An acceptor in a spherical valence band in an exchange field

The Luttinger parameters are γ₁ = 1 and γ₂ = γ₃ = 0.3. With spin-3/2 matrices J, in effective atomic units, H = 0.875p² − 0.3(p·J)² − 0.05J_z − 1/r. Enclose E, the lowest level with F_z = L_z + J_z = 1/2 and even parity, in the 3D continuum.

Bounds are rounded outwards (lower ones down, upper ones up), and each ε up to which W ≥ 0 is proved is rounded down. Gaps and percentages come from the printed numbers.

The bands' inverse masses are 0.4 and 1.6. At p = 0 the states J_z = 3/2, 1/2, −1/2, −3/2 have energies −0.075, −0.025, 0.025 and 0.075, so the lowest edge is E₀ = −0.075. The kinetic energy is ½p·Gp for a 12×12 matrix G, whose symmetric choice has eigenvalues −0.2 (×4), 1.3 (×6) and 2.5 (×2). The momenta commute, so 0.6iε_abc J_c can be added to G_ab for free, which makes them 0.4 (×10) and 4 (×2).

The kinetic energy is at least 0.2p², and the sector's lowest Coulomb level has n = 1, so E ≥ −1/(2·0.4·1²) − 0.075 ≥ −1.3250. From above, the trial function e^(−λr) with nℓ, m, spin = 1s, 0, 1/2 has ⟨H⟩ = 0.5λ² − λ − 0.025, and λ = 1 gives E ≤ −0.525.

To prove E ≥ ε, show that H − ε has no negative eigenvalue. For a share t of the kinetic energy, write H − ε = [t(p² + λ²)/2 − 1/r] + W. The bracket is diagonal in the Sturmians, which are Coulomb functions with the common exponent λ and ⟨1/r⟩ = 1. Its entries are tλn − 1, with n = radial nodes + ℓ + 1, so only the first few are negative. W is a sum of squares ‖Xψ‖². Projecting each Xψ on a few Sturmians can only lower it, and leaves a finite matrix (Bazley–Fox).

Take t = 0.39, λ = 2.05 and ε = −0.8945, so that W = ½p·(G − 0.39)p + diag(0.0000125, 0.0500125, 0.1000125, 0.1500125). Drop the last term, which is positive. Let c₁ to c₇ be ψ's coefficients on (nℓ, m, spin) = (1s, 0, 1/2), (2s, 0, 1/2), (3s, 0, 1/2), (3d, 2, −3/2), (3d, 1, −1/2), (3d, 0, 1/2), (3d, −1, 3/2). The bracket is nonnegative on all others, and on these it gives
  −0.2005c₁² + 0.599c₂² + 1.3985c₃² + 1.3985c₄² + 1.3985c₅² + 1.3985c₆² + 1.3985c₇².
Projected on n ≤ 2, the term in p·(G − t)p adds
  0.4689(c₁ − (√3/3)c₃ + (40√3/61)c₄ − (20√6/61)c₆ + (40√3/61)c₇)²
  + 1.250(c₄ − 0.8519c₅ + 0.6899c₆ − 0.4838c₇)²
  + 0.02525(c₅ − 0.7256c₆ + 0.6831c₇)²
  + 0.02187(c₆ − 0.5553c₇)²
  + 0.01664(c₇)².
The sum has the diagonal 0.268, 0.599, 1.55, 3.25, 2.33, 2.33, 2.33. Eliminating c₇ down to c₁ gives the pivots 2.33, 2.01, 2.06, 2.73, 1.47, 0.599, 0.016. With no negative pivots, E ≥ −0.8945.

Now every square is projected on n ≤ N + 1 and ℓ ≤ max ℓ + 1. The upper bound is Rayleigh–Ritz's on n ≤ N, with its own λ, and both are checked in interval arithmetic.
N | max ℓ | functions | λ | t | lower | upper | gap/binding | seconds, given λ
1 | 0 | 1 | 2 | 0.38 | −0.844 | −0.52 | 0.46 | 0.08
2 | 1 | 2 | 1.9 | 0.398 | −0.808 | −0.52 | 0.41 | 0.1
3 | 2 | 7 | 1.9 | 0.39 | −0.788 | −0.754 | 0.049 | 0.1
5 | 4 | 21 | 1.9 | 0.39 | −0.7790 | −0.7711 | 0.011 | 0.1
7 | 5 | 39 | 1.9 | 0.38 | −0.7765 | −0.77299 | 0.0050 | 0.1
10 | 6 | 82 | 1.9 | 0.38 | −0.7750 | −0.77358 | 0.0020 | 0.2
14 | 7 | 134 | 1.9 | 0.38 | −0.77428 | −0.773765 | 7.4e-4 | 0.2
20 | 8 | 260 | 1.9 | 0.38 | −0.77399 | −0.773803 | 2.7e-4 | 0.3
28 | 10 | 468 | 1.9 | 0.38 | −0.773882 | −0.773810 | 1.0e-4 | 0.8
34 | 12 | 682 | 1.9 | 0.38 | −0.773852 | −0.773810 | 6.0e-5 | 2
The binding energy obeys 0.698810 ≤ E₀ − E ≤ 0.698852, and relative gaps use its lower end. The earlier lower bounds fall short of the best upper one by 79% (heaviest mass) and 17% (the worked projection).

Keeping only the lowest angular momenta, at N = 20 and the same λ, with t searched afresh:
max ℓ | its weight in ψ at N = 34 (uncertified) | lower | upper
0 | 0.8415 | −0.787 | −0.52
2 | 0.1584 | −0.77400 | −0.773756
4 | 2.0e-5 | −0.77399 | −0.773803
6 | 2.1e-11 | −0.77399 | −0.773803

At N = 20 and λ = 1.9, a small t leaves more Sturmians with tλn < 1, and a large t makes W ≥ 0 fail sooner:
t | 1/(tλ) | W ≥ 0 is proved up to ε = | lower
0.04 | 13.2 | −0.1472 | none found
0.1 | 5.26 | −0.2555 | −0.7760
0.2 | 2.63 | −0.4360 | −0.77454
0.38 | 1.39 | −0.7609 | −0.77399

The best Ritz function's moments (uncertified), with the first trial's in brackets, are ⟨1/r⟩ ≈ 1.50 (1.00), ⟨r⟩ ≈ 1.06 (1.50), ⟨p²⟩ ≈ 3.05 (1.00), ⟨J_z⟩ ≈ 0.458 (0.500) and ⟨J_z²⟩ ≈ 0.505 (0.250).

Other levels, bounded the same way:
sector | level | lower | upper | level − E ≥ | ≤
F_z = 3/2, even | 1 | −0.81741 | −0.81734 | −0.04360 | −0.04348
F_z = 3/2, odd | 1 | −0.34509 | −0.34507 | 0.42872 | 0.42879
F_z = 1/2, odd | 1 | −0.31688 | −0.31686 | 0.45693 | 0.45700

Varying the coefficient of −J_z:
coefficient of −J_z | E₀ | binding at least | at most
0 | 0 | 0.75145 | 0.75154
0.025 | −0.0375 | 0.72499 | 0.72508
0.05 | −0.075 | 0.69881 | 0.69886
0.1 | −0.15 | 0.64722 | 0.64734
0.2 | −0.3 | 0.54697 | 0.54712